Two charged anyons with statistics parameter 3/4 in a trap, between two solvable couplings

Two anyons in a plane gain the phase exp(iπα), α = 3/4, on exchange, and their wavefunction vanishes at contact. They have H = ½(p₁² + p₂² + r₁² + r₂²) + V in oscillator units, with V = 7/r at distance r. E is the lowest level with relative angular momentum α and an unexcited centre of mass.

Bounds are rounded outwards (lower ones down, upper ones up), and λ's fraction of the way between the solvable couplings is rounded down. Relative errors come from the printed numbers.

Write the state as f(r) times the free r^(3/4) exp(−r²/4). On f, H = 11/4 + K + V, and means ⟨…⟩ have the weight r^(5/2) exp(−r²/2). Here Krᵏ = k rᵏ − k(k + 3/2) rᵏ⁻². With V = λ/r and ε = E − 11/4, f = Σcₖrᵏ needs k(k + 3/2)cₖ = λcₖ₋₁ + (k − 2 − ε)cₖ₋₂, with c₀ = 1.

To end at degree 3 the series needs ε = 3, and then c₁ = (2/5)λ, c₂ = −3/7 + (2/35)λ², c₃ = −(86/945)λ + (4/945)λ³ and c₄ = 3/154 − (2/297)λ² + (2/10395)λ⁴. The largest zero of c₄, λ² = 35/2 + √205, λ ≈ 5.64073, gives the nodeless ground state f ≈ 1 + 2.256r + 1.390r² + 0.2463r³.

To end at degree 4 the series needs ε = 4, and then c₁ = (2/5)λ, c₂ = −4/7 + (2/35)λ², c₃ = −(124/945)λ + (4/945)λ³, c₄ = 4/77 − (116/10395)λ² + (2/10395)λ⁴ and c₅ = (544/96525)λ − (64/135135)λ³ + (4/675675)λ⁵. The largest zero of c₅, λ² = 40 + √648, λ ≈ 8.09048, gives likewise f ≈ 1 + 3.236r + 3.169r² + 1.180r³ + 0.1458r⁴.

ε(λ) is concave, being a minimum of linear functions, and λ = 7 lies at least 0.55486 of the way from 5.64073 to 8.09048, so ε ≥ 3 + 0.55486 ≥ 3.554. The two exact states, used as trial states, give the tangents 3 + 1.35927 × 0.43161 ≤ 3.5867 and 4 − 1.09048 × 0.38776 ≤ 3.5772, whose slopes are their means of 1/r. The chord can be rescaled. Give the first problem 0.46 of the relative kinetic energy and 0.368 of the trap, and the second the rest. They use 5.64073(0.46³ × 0.368)^¼ + 8.09048(0.54³ × 0.632)^¼ ≈ 6.9981 of λ, so ε ≥ (19/4)√(0.46 × 0.368) + (23/4)√(0.54 × 0.632) − 7/4 ≥ 3.5634.

At λ = 7 itself, take ε = 3.536, the best from a scan, and stop at degree 4, working with exact coefficients and rounding only for display:
f ≈ 1 + 2.8r + 2.2949r² + 0.66394r³ + 0.051031r⁴
(K + V − 3.536)f ≈ 0.001346r³ + 0.02368r⁴.
Both are positive, so Barta gives ε ≥ 3.536.
With 3.817 and degree 3:
f ≈ 1 + 2.8r + 2.2547r² + 0.58484r³
(K + V − 3.817)f ≈ −0.002905r² − 0.4778r³.
Their signs differ everywhere, so the mean energy is lower and ε ≤ 3.817.

⟨Krᵏ⟩ = 0 and ⟨r⟩ = μ = √2 Γ(9/4)/Γ(7/4) ≈ 1.743416 give ⟨r²⟩ = 7/2, ⟨r³⟩ = (9/2)μ, ⟨r⁴⟩ = 77/4, ⟨r⁵⟩ = (117/4)μ, ⟨r⁶⟩ = 1155/8, ⟨r⁷⟩ = (1989/8)μ and ⟨r⁸⟩ = 21945/16. So Barta's unrounded f has ⟨f²⟩ ≈ 640.79, mean 3.536 + 0.0320741 and variance 0.0002148. The series ends at degree 5 with one change of sign at λ ≈ 6.103, where the second level is therefore at least 5, and it rises with λ, so Temple subtracts 0.0002148/(5 − 3.5680741).

Against the estimate ε ≈ 3.56795480 from 14 powers:
method | ε | relative error
chord | ≥ 3.554 | 0.39%
rescaled chord | ≥ 3.5634 | 0.13%
series of degree 4 | ≥ 3.536 | 0.90%
Temple | ≥ 3.567924 | 0.00086%
better tangent | ≤ 3.5772 | 0.26%
series of degree 3 | ≤ 3.817 | 7.0%
mean of Barta's f | ≤ 3.56808 | 0.0035%
Hence 6.317924 ≤ E ≤ 6.31808.